Cluster expansion of a lattice gas on the honeycomb lattice: how to share the energy among clusters

The infinite honeycomb lattice consists of the integer points (x, y) with x − y not divisible by 3, with metric R² = x² + xy + y². Each site has an occupation n = 0 or 1, and H = Σ V nᵢnⱼ + Σ W nᵢnⱼnₖ + Σ Y nᵢnⱼnₖnₗ − Σ μ nᵢ, counting each pair once, with couplings labelled by symmetry class. W₁ acts on every image of the triangle (1,0), (2,0), (0,1) (3 per site). W₂ acts on every image of the right triangle (−1,0), (1,0), (0,1) (6 per site). W₃ acts on every image of the equilateral triangle (2,0), (0,1), (1,2) (1 per site). Y acts on every image of the centred triangle (1,−1), (1,0), (2,0), (0,1) (1 per site).

class | R² | example | pairs per site
1 | 1 | (1,0) to (0,1) | 3/2
2 | 3 | (2,0) to (0,1) | 3
3 | 4 | (−1,0) to (1,0) | 3/2

Bound the ground-state energy per site, E₀, for (V₁, V₂, V₃, W₁, W₂, W₃, Y, μ) = (10, 3, 3, 1, 1, −1, 1, 14), (8, 4, 2, −1, 1, −1, 1, 27) and (6, 1, −2, −1, 1, −1, −1, 17).

Lower bounds given as decimals are rounded down. Gaps come from the printed bounds.

With spatial averages θ = ⟨n⟩, P = ⟨nᵢnⱼ⟩, T = ⟨nᵢnⱼnₖ⟩ and U = ⟨nᵢnⱼnₖnₗ⟩, the energy per site is E = (3/2)V₁P₁ + 3V₂P₂ + (3/2)V₃P₃ + 3W₁T₁ + 6W₂T₂ + W₃T₃ + YU − μθ. If a cluster's energy ε averages to E over its symmetry images, then E₀ ≥ min ε. Equal shares divide each coefficient by the number of such terms in the cluster. Optimized shares, from a linear program, move weight between terms that are congruent under the lattice's symmetries. Consistent marginals also allow differences of congruent products that are not in H, which average to zero too. Every bound is checked exactly on all states. The clusters need not be nested, and a site's letter also stands for its value.

sites | cluster | terms in θ, P₁, P₂, P₃, T₁, T₂, T₃, U | states up to symmetry
7 | a (3,−2), b (1,−1), c (−1,0), d (1,0), e (2,0), f (0,1), g (1,2) | 7, 3, 9, 3, 3, 6, 3, 1 | 40
8 | a (1,0), b (2,0), c (−1,1), d (0,1), e (2,1), f (3,1), g (0,2), k (1,2) | 8, 8, 10, 3, 10, 12, 2, 2 | 88
10 | a (0,−1), b (1,−1), c (−1,0), d (1,0), e (2,0), f (−1,1), g (0,1), k (2,1), l (0,2), m (1,2) | 10, 11, 14, 6, 14, 24, 4, 2 | 288
12 | a (0,−2), b (2,−2), c (0,−1), d (1,−1), e (−2,0), f (−1,0), g (1,0), k (2,0), l (−1,1), m (0,1), o (−2,2), p (0,2) | 12, 12, 18, 9, 18, 24, 2, 6 | 430

The 7-site cluster can be checked by hand. The table below lists its states up to symmetry, with their sums of the terms in θ, P₁, P₂, P₃, T₁, T₂, T₃, U, and their energies.
For (10, 3, 3, 1, 1, −1, 1, 14), equal shares for (θ, P₁, P₂, P₃, T₁, T₂, T₃, U) are (−2, 5, 1, 3/2, 1, 1, −1/3, 1), which gives ε₁ ≥ −6. Adding (4/5)(a + c + g) − (1/5)(b + e + f) − (9/5)d, which averages to 0, gives ε₁′ ≥ −19/5.
For (8, 4, 2, −1, 1, −1, 1, 27), equal shares are (−27/7, 4, 4/3, 1, −1, 1, −1/3, 1), which gives ε₂ ≥ −272/21. Adding (33/14)(a + c + g) − (8/7)(b + e + f) − (51/14)d − (1/3)(ab + ae + bc + cf + eg + fg) + (2/3)(be + bf + ef), which averages to 0, gives ε₂′ ≥ −9.
For (6, 1, −2, −1, 1, −1, −1, 17), equal shares are (−17/7, 3, 1/3, −1, −1, 1, −1/3, −1), which gives ε₃ ≥ −89/7. Adding (311/105)(a + c + g) − (158/105)(b + e + f) − (153/35)d − (11/15)(ab + ae + bc + cf + eg + fg) + (22/15)(be + bf + ef), which averages to 0, gives ε₃′ ≥ −41/5.

abcdefg | sums of its terms | 6ε₁ | 30ε₁′ | 21ε₂ | 6ε₂′ | 21ε₃ | 15ε₃′
0000000 | 0, 0, 0, 0, 0, 0, 0, 0 | 0 | 0 | 0 | 0 | 0 | 0
0000001 | 1, 0, 0, 0, 0, 0, 0, 0 | −12 | −36 | −81 | −9 | −51 | 8
0000010 | 1, 0, 0, 0, 0, 0, 0, 0 | −12 | −66 | −81 | −30 | −51 | −59
0000011 | 2, 0, 1, 0, 0, 0, 0, 0 | −18 | −72 | −134 | −33 | −95 | −57
0000110 | 2, 0, 1, 0, 0, 0, 0, 0 | −18 | −102 | −134 | −48 | −95 | −91
0000111 | 3, 0, 3, 0, 0, 0, 1, 0 | −20 | −88 | −166 | −47 | −139 | −100
0001000 | 1, 0, 0, 0, 0, 0, 0, 0 | −12 | −114 | −81 | −45 | −51 | −102
0001001 | 2, 0, 0, 1, 0, 0, 0, 0 | −15 | −105 | −141 | −48 | −123 | −109
0001010 | 2, 1, 0, 0, 0, 0, 0, 0 | 6 | −30 | −78 | −51 | −39 | −116
0001011 | 3, 1, 1, 1, 0, 1, 0, 0 | 15 | 39 | −89 | −42 | −83 | −114
0001110 | 3, 2, 1, 0, 1, 0, 0, 0 | 36 | 114 | −68 | −51 | −41 | −118
0001111 | 4, 2, 3, 1, 1, 2, 1, 0 | 55 | 233 | −37 | −32 | −64 | −112
0010001 | 2, 0, 0, 0, 0, 0, 0, 0 | −24 | −72 | −162 | −18 | −102 | 16
0010011 | 3, 0, 2, 0, 0, 0, 0, 0 | −24 | −78 | −187 | −36 | −139 | −55
0010100 | 2, 0, 0, 0, 0, 0, 0, 0 | −24 | −102 | −162 | −39 | −102 | −51
0010101 | 3, 0, 1, 0, 0, 0, 0, 0 | −30 | −108 | −215 | −42 | −146 | −49
0010110 | 3, 0, 2, 0, 0, 0, 0, 0 | −24 | −108 | −187 | −51 | −139 | −89
0010111 | 4, 0, 4, 0, 0, 0, 1, 0 | −26 | −94 | −219 | −50 | −183 | −98
0011001 | 3, 0, 0, 2, 0, 0, 0, 0 | −18 | −96 | −201 | −51 | −195 | −116
0011011 | 4, 1, 2, 2, 0, 2, 0, 0 | 24 | 108 | −100 | −33 | −127 | −112
0011100 | 3, 1, 0, 1, 0, 0, 0, 0 | 3 | −21 | −138 | −54 | −111 | −123
0011101 | 4, 1, 1, 2, 0, 1, 0, 0 | 12 | 48 | −149 | −45 | −155 | −121
0011110 | 4, 2, 2, 1, 1, 1, 0, 0 | 45 | 183 | −79 | −42 | −85 | −116
0011111 | 5, 2, 4, 2, 1, 3, 1, 0 | 64 | 302 | −48 | −23 | −108 | −110
0100110 | 3, 0, 3, 0, 0, 0, 0, 0 | −18 | −108 | −159 | −54 | −132 | −96
0100111 | 4, 0, 5, 0, 0, 0, 1, 0 | −20 | −94 | −191 | −53 | −176 | −105
0101110 | 4, 3, 3, 0, 3, 0, 0, 1 | 84 | 348 | −30 | −39 | −78 | −123
0101111 | 5, 3, 5, 1, 3, 2, 1, 1 | 103 | 467 | 1 | −20 | −101 | −117
0110101 | 4, 0, 3, 0, 0, 0, 0, 0 | −30 | −114 | −240 | −54 | −183 | −87
0110111 | 5, 0, 7, 0, 0, 0, 2, 0 | −22 | −80 | −223 | −52 | −220 | −114
0111101 | 5, 2, 3, 2, 1, 2, 0, 0 | 54 | 252 | −90 | −33 | −129 | −114
0111111 | 6, 3, 7, 2, 3, 4, 2, 1 | 122 | 586 | 32 | −1 | −124 | −111
1010001 | 3, 0, 0, 0, 0, 0, 0, 0 | −36 | −108 | −243 | −27 | −153 | 24
1010011 | 4, 0, 2, 0, 0, 0, 0, 0 | −36 | −114 | −268 | −45 | −190 | −47
1010111 | 5, 0, 5, 0, 0, 0, 1, 0 | −32 | −100 | −272 | −53 | −227 | −96
1011001 | 4, 0, 0, 3, 0, 0, 0, 0 | −21 | −87 | −261 | −54 | −267 | −123
1011011 | 5, 1, 2, 3, 0, 2, 0, 0 | 21 | 117 | −160 | −36 | −199 | −119
1011111 | 6, 2, 5, 3, 1, 4, 1, 0 | 73 | 371 | −59 | −14 | −152 | −108
1110111 | 6, 0, 9, 0, 0, 0, 3, 0 | −24 | −66 | −255 | −51 | −264 | −123
1111111 | 7, 3, 9, 3, 3, 6, 3, 1 | 141 | 705 | 63 | 18 | −147 | −105

For (10, 3, 3, 1, 1, −1, 1, 14), take particles only at (1,0), (0,2), with periods (3,0), (0,3) (6-site √3×√3 cell). Its moments (θ, P₁, P₂, P₃, T₁, T₂, T₃, U) are (1/3, 0, 1/6, 0, 0, 0, 0, 0), so E₀ ≤ −19/6. The table gives a lowest state of each cluster under equal shares, and its lower bounds. Gaps, in brackets, are relative to the ordering energy (a uniformly random configuration’s energy minus this one’s), 19/16 + 19/6 = 209/48. Consistent marginals gain nothing over optimized shares on these clusters.

sites | lowest state | equal | optimized
7 | 1010001 | −6 (65%) | −19/5 (15%)
8 | 00100101 | −87/20 (27%) | −19/6
10 | 0110000110 | −151/35 (26%) | −19/6
12 | 011010010011 | −4 (19%) | −19/6

So E₀ = −19/6. On 7 sites equal shares pick 1010001, which, averaged over the cluster's symmetries, gives ⟨d⟩ = 0 but ⟨a⟩ = 1, although these are congruent.

For (8, 4, 2, −1, 1, −1, 1, 27), take particles only where x − y ≡ 2 mod 3 (2-site cell). Its moments are (1/2, 0, 1/2, 0, 0, 0, 1/2, 0), so E₀ ≤ −8. Gaps, in brackets, are relative to the ordering energy, −103/16 + 8 = 25/16. Consistent marginals gain nothing over optimized shares on these clusters.

sites | lowest state | equal | optimized
7 | 1010111 | −272/21 (317%) | −9 (64%)
8 | 01100110 | −101/10 (134%) | −8
10 | 1010110101 | −10.551 (163%) | −8
12 | 110010010011 | −23/2 (224%) | −8

So E₀ = −8.

For (6, 1, −2, −1, 1, −1, −1, 17), take vacancies only at (2,0), (0,1), with periods (3,0), (0,3) (6-site √3×√3 cell). Its moments are (2/3, 1/3, 1/2, 1/3, 1/6, 1/6, 1/2, 1/6), so E₀ ≤ −8. Gaps, in brackets, are relative to the ordering energy, −97/16 + 8 = 31/16. Consistent marginals gain nothing over optimized shares on these clusters.

sites | lowest state | equal | optimized
7 | 1011001 | −89/7 (243%) | −41/5 (10%)
8 | 01100110 | −89/10 (46%) | −8
10 | 1110110111 | −8.263 (14%) | −8
12 | 110010010011 | −21/2 (129%) | −8

So E₀ = −8. On 7 sites equal shares pick 1011001, which gives ⟨b⟩ = 0 but ⟨a⟩ = 1.

The linear programs for the two largest clusters took 0.2 s on 10 sites and 0.2 s on 12 sites.